Density-matrix conditions for o-xylylene in the Hubbard model

The molecule is C₈H₈, with the SMILES C=C1C=CC=CC1=C. Its eight carbons, numbered in that order, have one π orbital each, and the eight bonds are 1–2–…–8 and 2–7. The Hamiltonian is H = −t Σ hᵢⱼ + U Σ nᵢ↑nᵢ↓, where hᵢⱼ = Σσ (c†ᵢσ cⱼσ + h.c.) hops along a bond. Here t = 1 and U = 8, so energies are in units of t.

We bound E₀, the lowest energy of this finite lattice model with eight π electrons and any spin, by minimizing ⟨H⟩ under conditions that every two-electron density matrix obeys. The dual solutions are verified in interval arithmetic.

Bounds are rounded outwards (lower ones down, upper ones up, after a tiny safety margin that can shift even round values). Gaps, gains and their percentages come from the printed numbers.

The Hückel levels are ±2.194, ±1.295, ±1.194 and ±0.295, so eight free electrons close a shell below a gap of 0.590. The best determinant found, which breaks spin symmetry with |n↑ − n↓| up to 0.97, gives E₀ ≤ −1.961 and a Lanczos vector of spin 0 over 4900 determinants gives E₀ ≤ −2.610, a correlation energy of 0.649.

Averaged over spin rotations and the symmetry (1↔8, 2↔7, 3↔6, 4↔5), the one- and two-electron density matrices have 580 distinct entries, which fix ⟨H⟩ and are tied by ⟨Σnᵢ⟩ = 8 and ⟨c†c(Σnᵢ − 8)⟩ = 0. Condition D asks for ⟨A†A⟩ ≥ 0 for every combination A of products cc, which gives blocks of 36 singlet and 28 triplet pairs. Alone, it lets all 28 electron pairs take the ground state of two electrons with the one-body terms divided by 7. That energy is at least −0.5529 for a singlet and −0.4984 for a triplet, so E₀ ≥ 28×(−0.5529) = −15.4812. This puts 6.50 electrons in one orbital.

Q does the same for c†c†, and G for c†c less a constant, with 64 charge and 64 spin operators. T1 and T2 ask for ⟨A†A + AA†⟩ ≥ 0 with A made of ccc or of c†cc, in which three-electron terms cancel; T2 has 512 spin-½ and 224 spin-3/2 operators. Symmetry splits the blocks further.

conditions | largest block | seconds | E₀ ≥ | gap/correlation energy
DQ | 20 | 0.5 | −5.060 | 378%
DG | 32 | 1.4 | −3.087 | 73%
DQG | 32 | 1.7 | −3.038 | 66%
DQG + T1 | 84 | 4.9 | −2.780 | 26%
DQG + T2 terms within a bond | 32 | 1.8 | −3.014 | 62%
DQG + T2 terms on any two atoms | 88 | 3.1 | −2.751 | 22%
DQG + T1 + T2 | 256 | 43 | −2.677 | 10%

The optima found violate the missing conditions by these lowest eigenvalues, for A with a unit vector of coefficients over distinct products of spin orbitals.

optimum | Q (singlet, triplet) | G (charge, spin) | T1 (spin ½, 3/2) | T2 (spin ½, 3/2)
D | −2.6, −2.6 | −6.1, −20 | −2.9, −2.9 | −20, −20
DQ | imposed | −0.97, −0.89 | −0.22, −0.17 | −0.99, −0.91
DG | −0.046, −0.015 | imposed | −0.11, −0.063 | −0.15, −0.10
DQG | imposed | imposed | −0.10, −0.047 | −0.13, −0.10
DQG + T1 | imposed | imposed | imposed | −0.026, −0.029

A most violated T2 operator at the DQG optimum has 4%, 56% and 40% of its weight on one, two and three atoms. Of the 0.361 that T1 and T2 gain together, T1 alone brings 71% and T2 within bonds 7%. Taking one block out of DQG lowers its unrounded bound by 0.281 for G's spin block, 0.138 for G's charge block, 0.044 for D's singlets and 0.044 for Q's singlets, and by under 0.001 for D's triplets or Q's triplets. Some of the uncertified optimal moments compare with the symmetry-averaged trial state's as follows.

moment | DQ | DQG | all five | trial state
⟨n₁↑n₁↓⟩ | 0.028 | 0.022 | 0.022 | 0.023
⟨n₂↑n₂↓⟩ | 0.037 | 0.048 | 0.050 | 0.049
⟨n₃↑n₃↓⟩ | 0.031 | 0.038 | 0.038 | 0.037
⟨n₄↑n₄↓⟩ | 0.033 | 0.040 | 0.039 | 0.038
⟨h₁₂⟩ | 1.164 | 0.711 | 0.715 | 0.749
⟨h₂₃⟩ | 0.637 | 0.633 | 0.554 | 0.494
⟨h₂₇⟩ | 0.536 | 0.561 | 0.499 | 0.452
⟨h₃₄⟩ | 1.126 | 0.739 | 0.724 | 0.740
⟨h₄₅⟩ | 0.724 | 0.666 | 0.593 | 0.536
⟨S₁·S₂⟩ | −1.319 | −0.505 | −0.500 | −0.534
⟨S₂·S₃⟩ | −0.456 | −0.353 | −0.296 | −0.257
⟨S₂·S₇⟩ | −0.295 | −0.265 | −0.228 | −0.210
⟨S₃·S₄⟩ | −1.268 | −0.487 | −0.482 | −0.518
natural occupation 3 | 1.712 | 1.487 | 1.450 | 1.443
natural occupation 4 | 1.560 | 1.177 | 1.174 | 1.207
natural occupation 5 | 0.440 | 0.824 | 0.826 | 0.793
natural occupation 6 | 0.288 | 0.513 | 0.550 | 0.557

As U varies, the first three rungs give these lower bounds.

U | best determinant | trial spin | E₀ ≤ | DQ | DG | DQG | last gap/correlation energy
−4 | −19.713 | 0 | −20.573 | −112.001 | −20.958 | −20.888 | 37%
1 | −7.953 | 0 | −8.132 | −8.526 | −8.170 | −8.161 | 16%
2 | −6.120 | 0 | −6.652 | −7.624 | −6.796 | −6.767 | 22%
4 | −3.713 | 0 | −4.573 | −6.438 | −4.944 | −4.890 | 37%
8 | −1.961 | 0 | −2.610 | −5.060 | −3.087 | −3.038 | 66%
16 | −0.995 | 0 | −1.359 | −3.651 | −1.722 | −1.699 | 93%